The best order of 9 unequal ions in a linear harmonic trap

9 classical particles move on the x axis: 2 of kind A (charge q = 2, trap energy 0.5x²), 4 of kind B (charge q = 6, trap energy 0.5x²) and 3 of kind C (charge q = 9, trap energy 0.5x²). A pair at distance r adds qq′/r. Find the order in the ground state, and enclose its energy E₀.

Bounds, including the cost of other orders, are rounded outwards (lower ones down, upper ones up), and the closest rival's energy down and its slack up. Percentages come from the printed bounds.

Clusters first. Write each trap energy as kx²/2. The k total 9, so Lagrange's identity bounds the trap energy below by Σ_pairs kk′r²/18, and each pair can be minimized alone.
pair | number | energy | best r | minimum
AA | 1 | (1/18)r² + 4/r | 3.302 | 1.8171
AB | 8 | (1/18)r² + 12/r | 4.762 | 3.7798
AC | 6 | (1/18)r² + 18/r | 5.451 | 4.9529
BB | 6 | (1/18)r² + 36/r | 6.868 | 7.8622
BC | 12 | (1/18)r² + 54/r | 7.862 | 10.3024
CC | 3 | (1/18)r² + 81/r | 9 | 13.5000
So E₀ ≥ 273.07. The sum of a triple's three such pair energies has the minimum (certified as below) AAB 10.016 (×4), AAC 12.364 (×3), BAB 15.833 (×12), BAC 19.356 (×24), CAC 23.614 (×6), BBB 26.316 (×4), BBC 31.213 (×18), CBC 36.746 (×12), CCC 45.187 (×1). Each pair lies in 7 triples, and dividing the total by 7 gives E₀ ≥ 289.51. The 126 clusters of 4, divided by 21, give 308.82. The 126 clusters of 5, divided by 35, give 323.84.

In a fixed order each pair energy is convex in x′ − x, so it lies above its tangent at trial positions, a constant force qq′/r². The particles then decouple. With G the net force on one from the others, minimizing kx²/2 − Gx gives E ≥ E_trial − Σ (kx − G)²/(2k) for that whole order. Take CBBBAABCC at −8.9, −5.57, −3.27, −1.17, 0.26, 1.21, 2.76, 5.51, 9.18. For each later particle, a row gives the distance, the pair energy and the force on that particle.
C₁ | 3.33, 16.2162, 4.8697 | 5.63, 9.5915, 1.7036 | 7.73, 6.9858, 0.9037 | 9.16, 1.9651, 0.2145 | 10.11, 1.7804, 0.1761 | 11.66, 4.6312, 0.3972 | 14.41, 5.6211, 0.3901 | 18.08, 4.4801, 0.2478
B₂ | 2.3, 15.6522, 6.8053 | 4.4, 8.1818, 1.8595 | 5.83, 2.0583, 0.3531 | 6.78, 1.7699, 0.261 | 8.33, 4.3217, 0.5188 | 11.08, 4.8736, 0.4399 | 14.75, 3.661, 0.2482
B₃ | 2.1, 17.1429, 8.1633 | 3.53, 3.3994, 0.963 | 4.48, 2.6786, 0.5979 | 6.03, 5.9701, 0.9901 | 8.78, 6.1503, 0.7005 | 12.45, 4.3373, 0.3484
B₄ | 1.43, 8.3916, 5.8683 | 2.38, 5.042, 2.1185 | 3.93, 9.1603, 2.3309 | 6.68, 8.0838, 1.2102 | 10.35, 5.2174, 0.5041
A₅ | 0.95, 4.2105, 4.4321 | 2.5, 4.8, 1.92 | 5.25, 3.4286, 0.6531 | 8.92, 2.0179, 0.2262
A₆ | 1.55, 7.7419, 4.9948 | 4.3, 4.186, 0.9735 | 7.97, 2.2585, 0.2834
B₇ | 2.75, 19.6364, 7.1405 | 6.42, 8.4112, 1.3102
C₈ | 3.67, 22.0708, 6.0139
particle | G | kx | slack
C₁ | −8.9027 | −8.9 | 3.6×10⁻⁶
B₂ | −5.6161 | −5.57 | 0.0011
B₃ | −3.2543 | −3.27 | 0.00012
B₄ | −1.1055 | −1.17 | 0.0021
A₅ | 0.1675 | 0.26 | 0.0043
A₆ | 1.3339 | 1.21 | 0.0077
B₇ | 2.7011 | 2.76 | 0.0017
C₈ | 5.4939 | 5.51 | 0.00013
C₉ | 9.1822 | 9.18 | 2.4×10⁻⁶
The rows' pair energies sum to 51.2714 + 40.5185 + 39.6786 + 35.8951 + 14.457 + 14.1864 + 28.0476 + 22.0708, and the trap adds 123.0393. The minimum for CBBBAABCC is therefore in [369.147, 369.165].

trial for CBBBAABCC | lower | upper | gap/E₀
equal spacing 2.3 from −9.2, matched to the equilibrium | 131 | 403 | 74%
equilibrium rounded to 0.1 | 367.3 | 369.3 | 0.54%
equilibrium rounded to 0.01 | 369.147 | 369.165 | 0.0049%
equilibrium rounded to 0.001 | 369.164211 | 369.164307 | 2.6×10⁻⁵%
Measured from the final upper bound, the cluster bounds leave 26%, 22%, 16% and 12%.

The closest rival, CBBAABBCC, taken at −8.69, −5.34, −3.01, −1.47, −0.52, 0.9, 3.01, 5.74, 9.38, has the unbalanced forces −0.029, 0.073, −0.086, 0.011, 0.117, −0.088, −0.035, 0.037, 0.001, so it can't go below its energy less its slack, 369.568 − 0.019 = 369.549. Certifying all 636 orders (up to reflection) at their equilibria, in interval arithmetic, took 2.0 s. The table has the lowest 14 and the highest two.
rank | order | spacings | E, at least
1 | CBBBAABCC | 3.33, 2.30, 2.10, 1.43, 0.96, 1.54, 2.75, 3.67 | 369.164301
2 | CBBAABBCC | 3.36, 2.32, 1.54, 0.95, 1.41, 2.11, 2.73, 3.64 | 369.567
3 | CBBABABCC | 3.35, 2.31, 1.57, 1.42, 1.43, 1.57, 2.74, 3.66 | 369.711
4 | CBBBABACC | 3.32, 2.30, 2.10, 1.46, 1.47, 1.45, 2.20, 3.70 | 371.63
5 | CBABABBCC | 3.38, 1.81, 1.42, 1.47, 1.45, 2.11, 2.73, 3.63 | 372.50
6 | CBBABBACC | 3.34, 2.31, 1.57, 1.42, 2.01, 1.45, 2.20, 3.69 | 372.55
7 | CBBBAACBC | 3.32, 2.30, 2.10, 1.44, 0.97, 1.85, 2.63, 3.34 | 372.66
8 | CBABBABCC | 3.37, 1.80, 1.41, 2.00, 1.43, 1.57, 2.73, 3.65 | 373.01
9 | CBBBBAACC | 3.31, 2.29, 2.10, 2.01, 1.37, 1.00, 2.18, 3.72 | 373.29
10 | CBBABACBC | 3.34, 2.31, 1.57, 1.42, 1.45, 1.89, 2.62, 3.33 | 373.34
11 | CBBAABCBC | 3.35, 2.32, 1.55, 0.95, 1.41, 2.45, 2.61, 3.31 | 373.38
12 | CBAABBBCC | 3.40, 1.78, 0.98, 1.35, 2.00, 2.11, 2.72, 3.62 | 374.57
13 | CBBAACBBC | 3.35, 2.32, 1.56, 0.97, 1.69, 2.42, 2.30, 3.31 | 374.86
14 | CBBACABBC | 3.33, 2.31, 1.60, 1.69, 1.69, 1.60, 2.31, 3.33 | 375.47
635 | ABBBCCCBA | 1.39, 2.09, 2.01, 2.26, 2.64, 2.70, 2.35, 1.37 | 448.04
636 | ABBCCCBBA | 1.38, 2.08, 2.29, 2.63, 2.63, 2.29, 2.08, 1.38 | 450.76
The first equilibrium's energy is at most 369.164302. So 369.164301 ≤ E₀ ≤ 369.164302, and the ground state is CBBBAABCC. Any inequivalent order costs at least 0.40 more, about 0.11% of E₀.